NH₃⁹⁺ as a centred triangle, lowest π state: a lower bound from the local energy, built term by term

An electron moves around these fixed nuclei, with positions (x, y, z) in bohr:
  1: charge 7 at (0, 0, 0)
  2: charge 1 at (0.6, 0, 0)
  3: charge 1 at (−0.3, 0.52, 0)
  4: charge 1 at (−0.3, −0.52, 0)
E is the lowest level that is odd in z. In atomic units, without the constant repulsion between the nuclei, H = −∇²/2 + V, where V is the sum over the nuclei of −(charge)/(distance from the nucleus). The lowest such state is χ = z times a positive function, as it has no nodes beyond those that its symmetry forces. Since ∇²χ = 0, ∇²(χf) = χΔf, where Δf = ∇²f + 2∇χ·∇f/χ.
A variational calculation with many Gaussians gives E ≈ −9.917 (computed). The task is to prove a lower bound without a basis set.

Terms that are alike share a coefficient, and are written as sums:
  Σ is over all the nuclei
  Σ_A is over nucleus 1
  Σ_B is over nuclei 2, 3 and 4
  Σ_K is over the pairs (1, 2), (1, 3) and (1, 4), 0.60 apart
Inside a sum, a is the electron's distance from the first nucleus and b from the second. So |∇a| = 1 and Δa = 4/a, and c = ∇a·∇b is the cosine of the angle between the directions to the two nuclei. Also r² = x² + y² + z².

The local energy of φ = χ exp(−S) is
  W = Hφ/φ = V + ΔS/2 − |∇S|²/2.
For any state ψ of this symmetry, integration by parts gives ⟨ψ|H − W|ψ⟩ = ∫|∇ψ − ψ∇φ/φ|²/2 ≥ 0, so E ≥ inf W (Barta's inequality). Here S must be finite inside the region. It may have cusps, but no kink across a surface, which would add a delta function to W. W is concave in the coefficients of S, so optimizing them is a convex problem with one constraint for each configuration, and only a few constraints are active. Adding a multiple of f to S changes W at the rate Δf/2 − ∇S·∇f. It can raise the best bound by at most its coefficient times the sum of these rates, weighted by the active constraints' Lagrange multipliers. Limits are for ε → 0⁺. Where W diverges, the constraint is that its leading coefficient is not negative, and the rates are those of that coefficient. The rates use the printed coefficients. Multipliers and optimized values are only computed. The multipliers add up to 1, apart from those where W diverges, and negligible ones are left out. “Proved” means that W ≥ the bound was verified for all configurations by interval arithmetic on boxes, with 1/r as a coordinate far away, and with each pole bounded through its coefficient. Proved bounds are rounded down, and the gaps and their percentages come from the bounds and E as printed.

Start with S = α Σ_A(a) + β Σ_B(a), a product of orbitals on all the nuclei. W's poles at the nuclei must not be negative, so α ≥ 7/2 and β ≥ 1/2. But far away all the ∇a are parallel, so |∇S|² tends to at least 25, and the best bound is only −25/2. S needs each cusp only near its own nucleus.

Each new term comes from a scan of simple ones, with additive constants sized from the variational calculation. Every candidate in turn is added, with all the coefficients roughly optimized, and one is picked by how close its bound comes to the computed E, with a penalty for a long formula. The other candidates shown are sampled afterwards, favouring those that gain, but leaving out any that beat it or nearly tie. Pairs of the candidates shown are tried too, though some may be skipped. A pair is kept only if it looks clearly better than those tried that include the term picked and have no tiny coefficient. The search also tries dropping a term that it added earlier. These tries are reported only when they are adopted.

Round 1. About 100 candidates are tried for a term γf, including these:
  f = ln(10 Σ_A(exp(−2a)) + Σ_B(exp(−2a))).
  f = Σ_K(a/(a + b)), Δf = Σ_K(4/(a(a + b)) − 2(3 + c)/(a + b)² − 4a/(b(a + b)²) + 4a(1 + c)/(a + b)³).
  f = ln(Σ(1/(1 + a)²)), for which, with m for the sum, ∇m = Σ((−2/(1 + a)³)∇a), Δm = Σ(6/(1 + a)⁴ − 8/(a(1 + a)³)) and Δf = Δm/m − |∇m|²/m².
  f = Σ_A(1/(0.1 + a²)), Δf = Σ_A(8a²/(0.1 + a²)³ − 10/(0.1 + a²)²).
  f = Σ_K(ln(1 + (a − b)²)), Δf = Σ_K(8(a − b)/(a(1 + (a − b)²)) − 8(a − b)/(b(1 + (a − b)²)) + 4(1 − c)/(1 + (a − b)²) + 8(a − b)²(c − 1)/(1 + (a − b)²)²).
  f = ln(Σ(exp(−2a))), for which, with m for the sum, ∇m = Σ((−2 exp(−2a))∇a), Δm = Σ((4 − 8/a) exp(−2a)) and Δf = Δm/m − |∇m|²/m².
With all the coefficients optimized again:
  f | best γ | bound
  ln(10 Σ_A(exp(−2a)) + Σ_B(exp(−2a))) | −0.75 | −10.00
  Σ_K(a/(a + b)) | no gain (meaning under about 1% of what is left to gain)
  ln(Σ(1/(1 + a)²)) | −0.52 | −10.21
  Σ_A(1/(0.1 + a²)) | no gain
  Σ_K(ln(1 + (a − b)²)) | −0.16 | −10.12
  ln(Σ(exp(−2a))) | −0.29 | −10.07
Keep ln(10 Σ_A(exp(−2a)) + Σ_B(exp(−2a))), so that S = α Σ_A(a) + β Σ_B(a) + γ ln(10 Σ_A(exp(−2a)) + Σ_B(exp(−2a))).
With γ = −0.75, β = 0.2 and α = 2.125, E ≥ −9.999 is proved, which leaves a gap of 0.082 to the computed E.
At the optimum, the active constraints are:
  (1) (0.32, 0.55, 0.01), 0.62 from nuclei 2 and 3: multiplier 0.6
  (2) (0, 0, 0.5), 0.50 from nucleus 1: multiplier 0.4
  (3) (ε, 0, 0), on nucleus 1: εW → 2α − 3.67γ − 7 (to three digits), multiplier 0.22

Round 2. About 80 candidates are tried for a term δf, including these:
  f = 1/Σ(1/(0.3 + a)), for which, with m for the sum, ∇m = Σ((−1/(0.3 + a)²)∇a), Δm = Σ(2/(0.3 + a)³ − 4/(a(0.3 + a)²)) and Δf = 2|∇m|²/m³ − Δm/m².
  f = ln(Σ(a)), for which, with m for the sum, ∇m = Σ((1)∇a), Δm = Σ(4/a) and Δf = Δm/m − |∇m|²/m².
  f = Σ_B(ln(0.5 + a)), Δf = Σ_B(4/(a(0.5 + a)) − 1/(0.5 + a)²).
  f = Σ_B(a²/(2 + a)), Δf = Σ_B(10/(2 + a) − 8a/(2 + a)² + 2a²/(2 + a)³).
  f = Σ_K((a − b)³), Δf = Σ_K(−12a²/b + 48a + 12b²/a − 48b − 12ac + 12bc).
  f = z²/(1 + r²)², Δf = 6/(1 + r²)² − 36z²/(1 + r²)³ + 24r²z²/(1 + r²)⁴.
With all the coefficients optimized again:
  f | rates at (1), (2), (3) | weighted sum | best δ | bound
  1/Σ(1/(0.3 + a)) | −0.083, −0.096, 0.50 | 0.022 | 0.17 | −9.993
  ln(Σ(a)) | −0.78, −0.46, 1.1 | −0.41 | −0.16 | −9.940
  Σ_B(ln(0.5 + a)) | −0.33, −0.81, 0 | −0.52 | −0.097 | −9.951
  Σ_B(a²/(2 + a)) | 0.050, 0.62, 0 | 0.28 | 0.14 | −9.960
  Σ_K((a − b)³) | 1.7, −1.8, 6.5 | 1.7 | 0.0023 | −9.993
  z²/(1 + r²)² | 1.5, −1.6, 0 | 0.26 | 0.0047 | −9.996
Keep ln(Σ(a)), so that S = α Σ_A(a) + β Σ_B(a) + γ ln(10 Σ_A(exp(−2a)) + Σ_B(exp(−2a))) + δ ln(Σ(a)).
With δ = −0.164, γ = −0.8, β = 0.231 and α = 2.1263, E ≥ −9.941 is proved, which leaves a gap of 0.024.
At the optimum, the active constraints are:
  (1) (0.4, 0.8, 0), 0.75 from nucleus 3: multiplier 0.5
  (2) (0.24, 0.41, 0), 0.48 from nucleus 1: multiplier 0.3
  (3) (0, 0, 0.26), 0.26 from nucleus 1: multiplier 0.2

Round 3. About 70 candidates are tried for a term ηf, including these:
  f = z²/√(0.1 + r²), Δf = −9z²/((0.1 + r²)√(0.1 + r²)) + 3r²z²/((0.1 + r²)²√(0.1 + r²)) + 6/√(0.1 + r²).
  f = z²/√(0.3 + r²), Δf = −9z²/((0.3 + r²)√(0.3 + r²)) + 3r²z²/((0.3 + r²)²√(0.3 + r²)) + 6/√(0.3 + r²).
  f = ln(Σ(exp(−3a))), for which, with m for the sum, ∇m = Σ((−3 exp(−3a))∇a), Δm = Σ((9 − 12/a) exp(−3a)) and Δf = Δm/m − |∇m|²/m².
  f = (x³ − 3xy²)/(1 + r²)³, Δf = −66x³/(1 + r²)⁴ + 198xy²/(1 + r²)⁴ + 48r²x³/(1 + r²)⁵ − 144r²xy²/(1 + r²)⁵.
With all the coefficients optimized again:
  f | rates at (1), (2), (3) | weighted sum | best η | bound
  z²/√(0.1 + r²) | 3.2, 5.3, −0.29 | 3.1 | 0.0055 | −9.9241
  z²/√(0.3 + r²) | 2.9, 4.1, 0.77 | 2.8 | 0.0065 | −9.9228
  ln(Σ(exp(−3a))) | 4.3, −1.5, −6.2 | 0.46 | 0.029 | −9.9283
  (x³ − 3xy²)/(1 + r²)³ | 1.7, 2.2, 0 | 1.5 | 0.0086 | −9.9276
Keep z²/√(0.3 + r²), so that S = α Σ_A(a) + β Σ_B(a) + γ ln(10 Σ_A(exp(−2a)) + Σ_B(exp(−2a))) + δ ln(Σ(a)) + ηz²/√(0.3 + r²).
With η = 0.0065, δ = −0.177, γ = −0.74, β = 0.2332 and α = 2.2451, E ≥ −9.923 is proved, which leaves a gap of 0.0060.

In all, S = 2.2451 Σ_A(a) + 0.2332 Σ_B(a) − 0.74 ln(10 Σ_A(exp(−2a)) + Σ_B(exp(−2a))) − 0.177 ln(Σ(a)) + 0.0065z²/√(0.3 + r²)
gives E ≥ −9.923. The gap is 0.061% of the binding energy, −E.